# A lower bound for every wave function made of electron pairs in fixed orbitals: one C–H σ bond and one Si–C σ bond of dimethylsilane

Dimethylsilane (C₂H₈Si, SMILES C[SiH2]C, with its heavy atoms numbered from the left). Bond lengths in Å: Si–C3 1.90; C3–H11 1.09. We keep 4 electrons in 4 localized RHF/cc-pVDZ orbitals, and freeze the other 30. Filled in the mean field: 1 = σ(Si–C3), 2 = σ(C3–H11). Empty: 3 = σ*(C3–H11), 4 = σ*(Si–C3). Only h_pp and the Coulomb and exchange integrals are kept, as no others matter below.

H = Σ h_pq E_pq + ½ Σ (pq|rs) (E_pq E_rs − δ_qr E_ps), where E_pq = a†_p↑ a_q↑ + a†_p↓ a_q↓. It is defined by these rounded integrals, in units of 10 millihartree, with h_pq = h_qp and (pq|rs) = (qp|rs) = (rs|pq). Any others are zero.
h11 = −196, h22 = −212, h33 = −127, h44 = −110
(11|11) = 60, (11|22) = 40, (11|33) = 41, (11|44) = 47, (22|22) = 68, (22|33) = 63, (22|44) = 34, (33|33) = 63, (33|44) = 35, (44|44) = 42
(12|12) = 2, (13|13) = 2, (14|14) = 10, (23|23) = 15, (24|24) = 1, (34|34) = 2

Proved bounds are rounded outwards, the gaps between them come from the printed numbers, and a number after “at most” is rounded up. Means, estimates and other approximate numbers below are rounded one at a time, so a list of them can miss its exact total in the last digit, and one that shows as zero may just be small.

Let E be the lowest energy of 4 electrons among states in which each of these orbitals is either empty or doubly occupied (seniority zero). They include perfect pairing, the antisymmetrized geminal power and pair coupled cluster in these orbitals, so a lower bound on E limits the expectation value of H in any of those wave functions.

## Pairs as hard-core bosons

Let b_p = a_p↓ a_p↑ and N_p = b_p†b_p, which is 0 or 1. The b of different orbitals commute, and b_p b_p† = 1 − N_p. On these states
H = Σ_p (2 h_pp + (pp|pp)) N_p + Σ_{p<q} (4 (pp|qq) − 2 K_pq) N_p N_q + Σ_{p<q} K_pq (b_p†b_q + b_q†b_p),
with K_pq = (pq|pq). Count departures from the mean-field state Φ by x_i = 1 − N_i for its filled orbitals and x_a = N_a for its empty ones. Then the first two sums are
D = −532 + 176 x1 + 200 x2 + 191 x3 + 124 x4 + 156 x1x2 − 160 x1x3 − 168 x1x4 − 222 x2x3 − 134 x2x4 + 136 x3x4

## A trial state

Moving a pair from i to a raises D by some Δ. If that were the only excitation, it would have the amplitude −t, with t = K/(Δ/2 + √(Δ²/4 + K²)), and would lower the energy by K t. These are the main ones.

| i → a | K | Δ | t | K t |
| --- | --- | --- | --- | --- |
| 1 → 3 | 2 | 207 | 0.010 | 0.02 |
| 1 → 4 | 10 | 132 | 0.075 | 0.75 |
| 2 → 3 | 15 | 169 | 0.088 | 1.32 |
| 2 → 4 | 1 | 190 | 0.005 | 0.01 |

Tuning the amplitudes numerically for the lowest energy gives
ψ = exp(−0.01 b3†b1 − 0.08 b4†b1 − 0.09 b3†b2) Φ.
Summing exactly over its 5 configurations gives ⟨x⟩ ≈ (0.006, 0.008, 0.008, 0.006). D has the mean −529.78 and the hops −4.30, both rounded up, so E ≤ −534.08.

## A nearly linear bound on D

The squares will need a positive multiple of each x, so first get rid of most of D's products. They are large, but they are nearly those of the square of the total charge. With y_i = −x_i and y_a = x_a, the sum Σ y is zero, so we may subtract (Σ λ_p y_p)(Σ y). That takes λ_p + λ_q from the coefficient of each y_p y_q, and λ_p from that of x_p, as x² = x. If every y_p y_q had the same coefficient, taking each λ to be half of it would remove them all. In general we tune the λ numerically for the best final bound, together with the bounds on the products that remain. That tuning allows the square of any combination of the b, or of the b†, and not only the simpler squares in the next section. Tuning the λ, with general squares and nothing rounded, reaches a lower bound of about −534.11 (computed, not proved). With
λ = (71, 85, 89, 49),
D = −532 + 105 x1 + 115 x2 + 102 x3 + 75 x4 − 48 x1x4 − 48 x2x3 − 2 x3x4
Drop the positive products. Bound each negative one by its own x, using x_p (1 − x_q) ≥ 0:
−48 x1x4 ≥ −18 x1 − 30 x4, −48 x2x3 ≥ −30 x2 − 18 x3, −2 x3x4 ≥ −2 x4
That leaves
D ≥ −532 + 87 x1 + 85 x2 + 84 x3 + 43 x4

## Squares that vanish to first order

To first order in its amplitudes, a state like ψ is annihilated by B_i = b_i† + Σ_a t_ia b_a† and by B_a = b_a + Σ_i t_ia b_i. Subtract Σ z_p B_p†B_p from H. That removes the hop between i and a exactly if t_ia = K_ia/(z_i + z_a). The squares of the B also contain z_p x_p + r_p (1 − x_p), where r_p = Σ_q z_q t_pq², which we round up, and the r are what lowers the bound. A hop c between two filled or two empty orbitals becomes a square when |c| (x_p + x_q) is added, so that is taken from the x too. The z should be as large as all this allows. Subtracting μ Σ y trades the filled orbitals' coefficients against the empty ones'. The numerically tuned value μ = −21 leaves room for
z = (64.5, 62.9, 103.6, 62.4)
B1 = b1† + (2/168.1) b3† + (10/126.9) b4†
B2 = b2† + (15/166.5) b3† + (1/125.3) b4†
B3 = b3 + (2/168.1) b1 + (15/166.5) b2
B4 = b4 + (10/126.9) b1 + (1/125.3) b2

The squares' cross terms also change the hops between two filled or two empty orbitals, to c = K_pq − Σ_s z_s t_ps t_qs. The table below adds up their unrounded sizes for each orbital, and rounds up. The c are about
1.85 for 1–2, 1.89 for 3–4

| orbital | coefficient of x, with μ | z | r | sizes of its leftover hops | what is left |
| --- | --- | --- | --- | --- | --- |
| 1 | 66 | 64.5 | 0.403 | 1.85 | 0.053 |
| 2 | 64 | 62.9 | 0.845 | 1.85 | 0.095 |
| 3 | 105 | 103.6 | 0.52 | 1.9 | 0.02 |
| 4 | 64 | 62.4 | 0.405 | 1.9 | 0.105 |

No leftover is negative. Hence E ≥ −532 − 0.403 − 0.845 − 0.52 − 0.405 = −534.173.

The lower bound is at most 0.10 below the upper bound. Evaluating each nonnegative part in ψ shows where that slack lies.

| part | slack |
| --- | --- |
| the squares for the filled orbitals | 0.00 |
| the squares for the empty orbitals | 0.00 |
| the squares for the leftover hops | 0.06 |
| the products that were dropped or bounded | 0.02 |
| the leftover terms in x, and rounding | 0.00 |
| rounding of the total and of the rows above | 0.02 |

## Putting the other hops to work

A hop K between two filled or two empty orbitals was paid for by the plain square of b_p + b_q or its adjoint, which doesn't vanish on ψ. Use the square of B_p + B_q instead. It pays for part of the main hops as well, and should win back up to about K Σ_s (t_ps + t_qs)².

| hop | K | estimated gain |
| --- | --- | --- |
| 1–2 | 2 | 0.04 |
| 3–4 | 2 | 0.04 |

Do this for 1–2 and 3–4. So subtract Σ Z_pq B_p†B_q, where the matrix Z has z on its diagonal and these K off it, and is positive definite. The amplitudes must now solve Σ_j Z_ij t_ja + Σ_b t_ib Z_ba = K_ia, and r_p = Σ t_pq Z_qs t_sp. With μ = −21, take
z = (66.2, 64.6, 105.3, 64.2)
B1 = b1† + 0.0097 b3† + 0.0765 b4†
B2 = b2† + 0.0881 b3† + 0.0052 b4†
B3 = b3 + 0.0097 b1 + 0.0881 b2
B4 = b4 + 0.0765 b1 + 0.0052 b2

The squares' cross terms also change the hops between two filled or two empty orbitals, to c = K_pq − Z_pq − Σ t_ps Z_su t_uq. The table below adds up their unrounded sizes for each orbital, and rounds up. The c are about
−0.13 for 1–2, −0.09 for 3–4

| orbital | coefficient of x, with μ | z | r | sizes of its leftover hops | what is left |
| --- | --- | --- | --- | --- | --- |
| 1 | 66 | 66.2 | 0.389 | 0.13 | 0.059 |
| 2 | 64 | 64.6 | 0.821 | 0.13 | 0.091 |
| 3 | 105 | 105.3 | 0.512 | 0.1 | 0.112 |
| 4 | 64 | 64.2 | 0.391 | 0.1 | 0.091 |

No leftover is negative. Rounding the amplitudes leaves hops between filled and empty orbitals whose sizes add up to at most 0.016. Hence E ≥ −532 − 0.389 − 0.821 − 0.512 − 0.391 − 0.016 = −534.129.

The lower bound is at most 0.05 below the upper bound. Evaluating each nonnegative part in ψ shows where that slack lies.

| part | slack |
| --- | --- |
| the squares for the filled orbitals | 0.00 |
| the squares for the empty orbitals | 0.00 |
| the squares for the leftover hops | 0.00 |
| the products that were dropped or bounded | 0.02 |
| the leftover terms in x, and rounding | 0.02 |
| rounding of the total and of the rows above | 0.01 |

## Testing a natural-orbital functional

Piris's functional PNOF7 prescribes the means of x_p x_q and b_p†b_q directly, without a wave function. Pair the orbitals as 1–4 and 2–3, and let φ_p = √(⟨x_p⟩(1 − ⟨x_p⟩)). The two orbitals of a pair are excited together, with ⟨b_i†b_a⟩ = −φ_i. Orbitals of different pairs are excited independently, and yet have ⟨b_p†b_q⟩ = −φ_p φ_q. With ⟨x⟩ = 0.006 and 0.008 for the pairs, which is near its minimum, and 0 for any other orbital, its energy is about −534.17. That is below the bound, so no paired state has these means, and some part of the proof must be negative for them.

| part | value for PNOF7 |
| --- | --- |
| the squares for the filled orbitals | −0.04 |
| the squares for the empty orbitals | −0.04 |
| the squares for the leftover hops | 0.01 |
| the products that were dropped or bounded | 0.01 |
| the leftover terms in x, and rounding | 0.02 |

## Result

So, rounding outwards, −534.13 ≤ E ≤ −534.08 is proved for this Hamiltonian. The window is 0.05 wide (about 0.50 millihartree), against the 2.08 by which the upper bound lies below the mean-field determinant. Diagonalizing in floating point gives E ≈ −534.09, which isn't part of the proof.

# The same method for one C–H σ bond and one Si–C σ bond of dimethylsilane with its C3–H9, C3–H10 and C3–H11 bonds stretched to 1.70 Å

Dimethylsilane (C₂H₈Si, SMILES C[SiH2]C, with its heavy atoms numbered from the left), with its C3–H9, C3–H10 and C3–H11 bonds stretched from 1.09 to 1.70 Å. Bond lengths in Å: Si–C3 1.90. We keep 4 electrons in 4 localized RHF/cc-pVDZ orbitals, and freeze the other 30. Filled in the mean field: 1 = σ(Si–C3), 2 = σ(C3–H11). Empty: 3 = σ*(C3–H11), 4 = σ*(Si–C3). Only h_pp and the Coulomb and exchange integrals are kept, as no others matter below.

H = Σ h_pq E_pq + ½ Σ (pq|rs) (E_pq E_rs − δ_qr E_ps), where E_pq = a†_p↑ a_q↑ + a†_p↓ a_q↓. It is defined by these rounded integrals, in units of 10 millihartree, with h_pq = h_qp and (pq|rs) = (qp|rs) = (rs|pq). Any others are zero.
h11 = −207, h22 = −166, h33 = −139, h44 = −100
(11|11) = 63, (11|22) = 36, (11|33) = 40, (11|44) = 45, (22|22) = 50, (22|33) = 50, (22|44) = 28, (33|33) = 54, (33|44) = 30, (44|44) = 40
(12|12) = 3, (13|13) = 3, (14|14) = 9, (23|23) = 16, (24|24) = 1, (34|34) = 1

Let E be the lowest energy of 4 electrons among states in which each of these orbitals is either empty or doubly occupied (seniority zero).

## Pairs as hard-core bosons

On these states
H = Σ_p (2 h_pp + (pp|pp)) N_p + Σ_{p<q} (4 (pp|qq) − 2 K_pq) N_p N_q + Σ_{p<q} K_pq (b_p†b_q + b_q†b_p),
with K_pq = (pq|pq). Count departures from the mean-field state Φ by x_i = 1 − N_i for its filled orbitals and x_a = N_a for its empty ones. Then the first two sums are
D = −495 + 213 x1 + 144 x2 + 98 x3 + 112 x4 + 138 x1x2 − 154 x1x3 − 162 x1x4 − 168 x2x3 − 110 x2x4 + 118 x3x4

## A trial state

| i → a | K | Δ | t | K t |
| --- | --- | --- | --- | --- |
| 1 → 3 | 3 | 157 | 0.019 | 0.06 |
| 1 → 4 | 9 | 163 | 0.055 | 0.50 |
| 2 → 3 | 16 | 74 | 0.207 | 3.31 |
| 2 → 4 | 1 | 146 | 0.007 | 0.01 |

Tuning the amplitudes numerically for the lowest energy gives
ψ = exp(−0.01 b3†b1 − 0.06 b4†b1 − 0.21 b3†b2) Φ.
Summing exactly over its 5 configurations gives ⟨x⟩ ≈ (0.004, 0.042, 0.042, 0.004). D has the mean −491.276 and the hops −7.555, both rounded up, so E ≤ −498.83.

## A nearly linear bound on D

With y_i = −x_i and y_a = x_a, the sum Σ y is zero, so we may subtract (Σ λ_p y_p)(Σ y). Tuning the λ, with general squares and nothing rounded, reaches a lower bound of about −498.87 (computed, not proved). With
λ = (79, 60, 75, 50),
D = −495 + 134 x1 + 84 x2 + 23 x3 + 62 x4 − x1x2 − 33 x1x4 − 33 x2x3 − 7 x3x4
Drop the positive products. Bound each negative one by its own x, using x_p (1 − x_q) ≥ 0:
−x1x2 ≥ −x1, −33 x1x4 ≥ −33 x4, −33 x2x3 ≥ −33 x2, −7 x3x4 ≥ −7 x4
That leaves
D ≥ −495 + 133 x1 + 51 x2 + 23 x3 + 22 x4

## Squares that vanish to first order

Subtract Σ z_p B_p†B_p from H. That removes the hop between i and a exactly if t_ia = K_ia/(z_i + z_a). The numerically tuned value μ = −14 leaves room for
z = (116.3, 35.9, 37.9, 35.6)
B1 = b1† + (3/154.2) b3† + (9/151.9) b4†
B2 = b2† + (16/73.8) b3† + (1/71.5) b4†
B3 = b3 + (3/154.2) b1 + (16/73.8) b2
B4 = b4 + (9/151.9) b1 + (1/71.5) b2

The squares' cross terms also change the hops between two filled or two empty orbitals, to c = K_pq − Σ_s z_s t_ps t_qs. The table below adds up their unrounded sizes for each orbital, and rounds up. The c are about
2.81 for 1–2, 0.76 for 3–4

| orbital | coefficient of x, with μ | z | r | sizes of its leftover hops | what is left |
| --- | --- | --- | --- | --- | --- |
| 1 | 119 | 116.3 | 0.14 | 2.82 | 0.02 |
| 2 | 37 | 35.9 | 1.789 | 2.82 | 0.069 |
| 3 | 37 | 37.9 | 1.732 | 0.76 | 0.072 |
| 4 | 36 | 35.6 | 0.416 | 0.76 | 0.056 |

No leftover is negative. Hence E ≥ −495 − 0.14 − 1.789 − 1.732 − 0.416 = −499.077.

The lower bound is at most 0.25 below the upper bound.

| part | slack |
| --- | --- |
| the squares for the filled orbitals | 0.02 |
| the squares for the empty orbitals | 0.01 |
| the squares for the leftover hops | 0.18 |
| the products that were dropped or bounded | 0.03 |
| the leftover terms in x, and rounding | 0.01 |

## Putting the other hops to work

A hop K between two filled or two empty orbitals was paid for by the plain square of b_p + b_q or its adjoint, which doesn't vanish on ψ. Use the square of B_p + B_q instead.

| hop | K | estimated gain |
| --- | --- | --- |
| 1–2 | 3 | 0.18 |
| 3–4 | 1 | 0.06 |

Do this for 1–2 and 3–4. So subtract Σ Z_pq B_p†B_q, where the matrix Z has z on its diagonal and these K off it, and is positive definite. The amplitudes must now solve Σ_j Z_ij t_ja + Σ_b t_ib Z_ba = K_ia, and r_p = Σ t_pq Z_qs t_sp. With μ = −15, take
z = (117.9, 37.5, 39.4, 37.1)
B1 = b1† + 0.0147 b3† + 0.0578 b4†
B2 = b2† + 0.2074 b3† + 0.0083 b4†
B3 = b3 + 0.0147 b1 + 0.2074 b2
B4 = b4 + 0.0578 b1 + 0.0083 b2

The squares' cross terms also change the hops between two filled or two empty orbitals, to c = K_pq − Z_pq − Σ t_ps Z_su t_uq. The table below adds up their unrounded sizes for each orbital, and rounds up. The c are about
−0.15 for 1–2, −0.20 for 3–4

| orbital | coefficient of x, with μ | z | r | sizes of its leftover hops | what is left |
| --- | --- | --- | --- | --- | --- |
| 1 | 118 | 117.9 | 0.135 | 0.16 | 0.075 |
| 2 | 36 | 37.5 | 1.701 | 0.16 | 0.041 |
| 3 | 38 | 39.4 | 1.657 | 0.21 | 0.047 |
| 4 | 37 | 37.1 | 0.4 | 0.21 | 0.09 |

No leftover is negative. Rounding the amplitudes leaves hops between filled and empty orbitals whose sizes add up to at most 0.011. Hence E ≥ −495 − 0.135 − 1.701 − 1.657 − 0.4 − 0.011 = −498.904.

The lower bound is at most 0.08 below the upper bound.

| part | slack |
| --- | --- |
| the squares for the filled orbitals | 0.01 |
| the squares for the empty orbitals | 0.00 |
| the squares for the leftover hops | 0.02 |
| the products that were dropped or bounded | 0.03 |
| the leftover terms in x, and rounding | 0.02 |

## Testing a natural-orbital functional

Piris's functional PNOF7 prescribes the means of x_p x_q and b_p†b_q directly, without a wave function. Pair the orbitals as 1–4 and 2–3, and let φ_p = √(⟨x_p⟩(1 − ⟨x_p⟩)). With ⟨x⟩ = 0.004 and 0.043 for the pairs, which is near its minimum, and 0 for any other orbital, its energy is about −499.00. That is below the bound, so no paired state has these means, and some part of the proof must be negative for them.

| part | value for PNOF7 |
| --- | --- |
| the squares for the filled orbitals | −0.12 |
| the squares for the empty orbitals | −0.05 |
| the squares for the leftover hops | 0.03 |
| the products that were dropped or bounded | 0.03 |
| the leftover terms in x, and rounding | 0.02 |
| rounding of the total and of the rows above | −0.01 |

## Result

So, rounding outwards, −498.91 ≤ E ≤ −498.83 is proved for this Hamiltonian. The window is 0.08 wide (about 0.80 millihartree), against the 3.83 by which the upper bound lies below the mean-field determinant. Diagonalizing in floating point gives E ≈ −498.84, which isn't part of the proof.

# The same method for one C–H σ bond and one Si–C σ bond of dimethylsilane with its C3–H9, C3–H10 and C3–H11 bonds stretched to 2.00 Å

Dimethylsilane (C₂H₈Si, SMILES C[SiH2]C, with its heavy atoms numbered from the left), with its C3–H9, C3–H10 and C3–H11 bonds stretched from 1.09 to 2.00 Å. Bond lengths in Å: Si–C3 1.90. We keep 4 electrons in 4 localized RHF/cc-pVDZ orbitals, and freeze the other 30. Filled in the mean field: 1 = σ(Si–C3), 2 = σ(C3–H11). Empty: 3 = σ*(C3–H11), 4 = σ*(Si–C3). Only h_pp and the Coulomb and exchange integrals are kept, as no others matter below.

H = Σ h_pq E_pq + ½ Σ (pq|rs) (E_pq E_rs − δ_qr E_ps), where E_pq = a†_p↑ a_q↑ + a†_p↓ a_q↓. It is defined by these rounded integrals, in units of 10 millihartree, with h_pq = h_qp and (pq|rs) = (qp|rs) = (rs|pq). Any others are zero.
h11 = −208, h22 = −152, h33 = −139, h44 = −95
(11|11) = 59, (11|22) = 36, (11|33) = 40, (11|44) = 42, (22|22) = 44, (22|33) = 45, (22|44) = 26, (33|33) = 50, (33|44) = 28, (44|44) = 40
(12|12) = 4, (13|13) = 4, (14|14) = 7, (23|23) = 16, (24|24) = 1, (34|34) = 1

Let E be the lowest energy of 4 electrons among states in which each of these orbitals is either empty or doubly occupied (seniority zero).

## Pairs as hard-core bosons

On these states
H = Σ_p (2 h_pp + (pp|pp)) N_p + Σ_{p<q} (4 (pp|qq) − 2 K_pq) N_p N_q + Σ_{p<q} K_pq (b_p†b_q + b_q†b_p),
with K_pq = (pq|pq). Count departures from the mean-field state Φ by x_i = 1 − N_i for its filled orbitals and x_a = N_a for its empty ones. Then the first two sums are
D = −481 + 221 x1 + 124 x2 + 72 x3 + 106 x4 + 136 x1x2 − 152 x1x3 − 154 x1x4 − 148 x2x3 − 102 x2x4 + 110 x3x4

## A trial state

| i → a | K | Δ | t | K t |
| --- | --- | --- | --- | --- |
| 1 → 3 | 4 | 141 | 0.028 | 0.11 |
| 1 → 4 | 7 | 173 | 0.040 | 0.28 |
| 2 → 3 | 16 | 48 | 0.3028 | 4.84 |
| 2 → 4 | 1 | 128 | 0.008 | 0.01 |

Tuning the amplitudes numerically for the lowest energy gives
ψ = exp(−0.02 b3†b1 − 0.04 b4†b1 − 0.3 b3†b2) Φ.
Summing exactly over its 5 configurations gives ⟨x⟩ ≈ (0.002, 0.083, 0.083, 0.002). D has the mean −476.71 and the hops −9.46, both rounded up, so E ≤ −486.17.

## A nearly linear bound on D

With y_i = −x_i and y_a = x_a, the sum Σ y is zero, so we may subtract (Σ λ_p y_p)(Σ y). Tuning the λ, with general squares and nothing rounded, reaches a lower bound of about −486.20 (computed, not proved). With
λ = (82, 54, 70, 48),
D = −481 + 139 x1 + 70 x2 + 2 x3 + 58 x4 − 24 x1x4 − 24 x2x3 − 8 x3x4
Drop the positive products. Bound each negative one by its own x, using x_p (1 − x_q) ≥ 0:
−24 x1x4 ≥ −24 x4, −24 x2x3 ≥ −24 x2, −8 x3x4 ≥ −8 x4
That leaves
D ≥ −481 + 139 x1 + 46 x2 + 2 x3 + 26 x4

## Squares that vanish to first order

Subtract Σ z_p B_p†B_p from H. That removes the hop between i and a exactly if t_ia = K_ia/(z_i + z_a). The numerically tuned value μ = −20 leaves room for
z = (115.3, 24.8, 23.9, 45.4)
B1 = b1† + (4/139.2) b3† + (7/160.7) b4†
B2 = b2† + (16/48.7) b3† + (1/70.2) b4†
B3 = b3 + (4/139.2) b1 + (16/48.7) b2
B4 = b4 + (7/160.7) b1 + (1/70.2) b2

The squares' cross terms also change the hops between two filled or two empty orbitals, to c = K_pq − Σ_s z_s t_ps t_qs. The table below adds up their unrounded sizes for each orbital, and rounds up. The c are about
3.75 for 1–2, 0.74 for 3–4

| orbital | coefficient of x, with μ | z | r | sizes of its leftover hops | what is left |
| --- | --- | --- | --- | --- | --- |
| 1 | 119 | 115.3 | 0.106 | 3.75 | 0.056 |
| 2 | 26 | 24.8 | 2.589 | 3.75 | 0.039 |
| 3 | 22 | 23.9 | 2.773 | 0.74 | 0.133 |
| 4 | 46 | 45.4 | 0.224 | 0.74 | 0.084 |

No leftover is negative. Hence E ≥ −481 − 0.106 − 2.589 − 2.773 − 0.224 = −486.692.

The lower bound is at most 0.53 below the upper bound.

| part | slack |
| --- | --- |
| the squares for the filled orbitals | 0.03 |
| the squares for the empty orbitals | 0.03 |
| the squares for the leftover hops | 0.42 |
| the products that were dropped or bounded | 0.01 |
| the leftover terms in x, and rounding | 0.02 |
| rounding of the total and of the rows above | 0.02 |

## Putting the other hops to work

A hop K between two filled or two empty orbitals was paid for by the plain square of b_p + b_q or its adjoint, which doesn't vanish on ψ. Use the square of B_p + B_q instead.

| hop | K | estimated gain |
| --- | --- | --- |
| 1–2 | 4 | 0.52 |
| 3–4 | 1 | 0.12 |

Do this for 1–2 and 3–4. So subtract Σ Z_pq B_p†B_q, where the matrix Z has z on its diagonal and these K off it, and is positive definite. The amplitudes must now solve Σ_j Z_ij t_ja + Σ_b t_ib Z_ba = K_ia, and r_p = Σ t_pq Z_qs t_sp. With μ = −22, take
z = (116.8, 26.2, 26.2, 47.9)
B1 = b1† + 0.0192 b3† + 0.0422 b4†
B2 = b2† + 0.3037 b3† + 0.0071 b4†
B3 = b3 + 0.0192 b1 + 0.3037 b2
B4 = b4 + 0.0422 b1 + 0.0071 b2

The squares' cross terms also change the hops between two filled or two empty orbitals, to c = K_pq − Z_pq − Σ t_ps Z_su t_uq. The table below adds up their unrounded sizes for each orbital, and rounds up. The c are about
−0.18 for 1–2, −0.20 for 3–4

| orbital | coefficient of x, with μ | z | r | sizes of its leftover hops | what is left |
| --- | --- | --- | --- | --- | --- |
| 1 | 117 | 116.8 | 0.097 | 0.19 | 0.107 |
| 2 | 24 | 26.2 | 2.424 | 0.19 | 0.034 |
| 3 | 24 | 26.2 | 2.507 | 0.21 | 0.097 |
| 4 | 48 | 47.9 | 0.212 | 0.21 | 0.102 |

No leftover is negative. Rounding the amplitudes leaves hops between filled and empty orbitals whose sizes add up to at most 0.009. Hence E ≥ −481 − 0.097 − 2.424 − 2.507 − 0.212 − 0.009 = −486.249.

The lower bound is at most 0.08 below the upper bound.

| part | slack |
| --- | --- |
| the squares for the filled orbitals | 0.00 |
| the squares for the empty orbitals | 0.01 |
| the squares for the leftover hops | 0.03 |
| the products that were dropped or bounded | 0.01 |
| the leftover terms in x, and rounding | 0.02 |
| rounding of the total and of the rows above | 0.01 |

## Result

So, rounding outwards, −486.25 ≤ E ≤ −486.17 is proved for this Hamiltonian. The window is 0.08 wide (about 0.80 millihartree), against the 5.17 by which the upper bound lies below the mean-field determinant. Diagonalizing in floating point gives E ≈ −486.18, which isn't part of the proof.